Temple and Schur bounds for Fe₃Ni₂ as an open chain of 5

Sites 1, 5 are Ni²⁺ (s = 1); sites 2, 3, 4 are Fe³⁺ (s = 5/2). H = Σ J Sᵢ·Sⱼ over 4 bonds (model values, cm⁻¹):
J = 50 on 2–3
J = 45 on 3–4
J = 10 on 1–2, 4–5
Bound E(S), the lowest energy of total spin S, and find the ground state's spin.

Bounds are rounded outwards (lower ones down, upper ones up), and the squared elements w and the terms of Schur's sum are rounded up. Errors and differences come from the printed numbers.

With S(…) summing spins, H is H₀ = 45 S(2,4)·S₃ plus V = 10 S₁·S₂ + 5 S₂·S₃ + 10 S₄·S₅. If S(2,4), S(2,3,4) and S(1,2,3,4) have spins a, b and c, H₀ has Kambe's levels ε = −22.5 a(a+1) + 22.5 b(b+1) − 196.875. Piece by piece,
  5 S₂·S(1,3) ≥ −5×(5/2)×(7/2 + 1) = −56.25
  5 S₁·S₂ ≥ −5×1×(5/2 + 1) = −17.5
  10 S₄·S₅ ≥ −10×1×(5/2 + 1) = −35
Pairs in several pieces get their full J: 2×5 = 10 on 1–2. So V ≥ −56.25 − 17.5 − 35 = −108.75.

By Weyl, a sector's nth level is at least its nth ε − 108.75; ρ is this bound for n = 2. Its first Kambe state has ⟨H⟩ = η ≥ E, where each bond of V adds J × projection factors × the dot product of the groups it joins. V's squared elements w to other states follow from 6j symbols, and only nonzero ones are listed. Temple gives E ≥ η − Σw/(ρ − η) if η < ρ. The Schur complement gives E ≥ L if L < ρ and Σ w/(ε − 108.75 − L) ≤ η − L.

S = 1/2, 18 multiplets: (a, b, c) = (5, 5/2, 3/2) at ε = −675, (4, 3/2, 1/2) at −562.5, (4, 3/2, 3/2) at −562.5, (3, 1/2, 1/2) at −450, …
  η = −675 + 10×(6/7)×(−7/2) + 5×(1/2)×(−15) + 10×(6/5)×(−5/2) = −772.5, and ρ = −671.25.
  To (4, 3/2, 1/2) at −562.5: w = 10²×55/108 < 50.93
  To (4, 3/2, 3/2) at −562.5: w = (3×10 + 2×10)²×11/108 < 254.7
  To (4, 5/2, 3/2) at −450: w = (2×10 − 5×5 − 2×10)²×11/144 < 47.75
  Temple: E ≥ −772.5 − 353.38/101.25 ≥ −776.00.
  Schur: L = −775.65 works, as 50.93/104.4 + 254.7/104.4 + 47.75/216.9 ≤ 0.488 + 2.44 + 0.221 = 3.149 ≤ 3.15.

S = 3/2, 33 multiplets: (a, b, c) = (5, 5/2, 3/2) at ε = −675, (5, 5/2, 5/2) at −675, (4, 3/2, 1/2) at −562.5, (4, 3/2, 3/2) at −562.5, …
  η = −675 + 10×(6/7)×(−7/2) + 5×(1/2)×(−15) + 10×(6/5)×(−1) = −754.5. The lowest ε is degenerate, so Weyl's E ≥ −783.75 stands.

S = 5/2, 42 multiplets: (a, b, c) = (5, 5/2, 3/2) at ε = −675, (5, 5/2, 5/2) at −675, (5, 5/2, 7/2) at −675, (4, 3/2, 3/2) at −562.5, …
  η = −675 + 10×(6/7)×(−7/2) + 5×(1/2)×(−15) + 10×(6/5)×(3/2) = −724.5. The lowest ε is degenerate, so Weyl's E ≥ −783.75 stands.

S = 7/2, 42 multiplets: (a, b, c) = (5, 5/2, 5/2) at ε = −675, (5, 5/2, 7/2) at −675, (4, 3/2, 5/2) at −562.5, (5, 7/2, 5/2) at −517.5, …
  η = −675 + 10×(6/7)×(−1) + 5×(1/2)×(−15) + 10×(186/245)×(5/2) = −68805/98, between −702.092 and −702.091. The lowest ε is degenerate, so Weyl's E ≥ −783.75 stands.

Diagonalization certifies −774.68358 ≤ E(1/2) ≤ −774.68357. Errors from that upper end, relative to η − E ≈ −772.5 + 774.68357 = 2.18357, with Schur and Ritz keeping the lowest Kambe states exactly:
  Weyl: ≥ −783.75 (415%)
  Temple: ≥ −776.00 (60%)
  1 state: ≥ −775.65 (44%), ≤ −772.5 (100%)
  3 states: ≥ −774.731 (2.2%), ≤ −774.46 (10%)
  6 states: ≥ −774.6855 (0.088%), ≤ −774.6762 (0.34%)
  10 states: ≥ −774.68359 (<0.01%), ≤ −774.68353 (<0.01%)
Second-order perturbation theory, −772.5 − 50.93/112.5 − 254.7/112.5 − 47.75/225 ≈ −775.43, is too low by 34% of η − E.

For other spins Weyl gives E(9/2) ≥ −783.75 from (5, 5/2, 7/2), E(11/2) ≥ −626.25 from (5, 7/2, 9/2), E(13/2) ≥ −423.75 from (5, 9/2, 11/2), and no less for the rest. Schur improves that to E(9/2) ≥ −675.22. That leaves S = 1/2, 3/2, 5/2 and 7/2 open. With every sector diagonalized, E(1/2) ≤ −774.68357 and any other spin has E ≥ −761.88, so 1/2 is lowest, by at least 12.80357 cm⁻¹.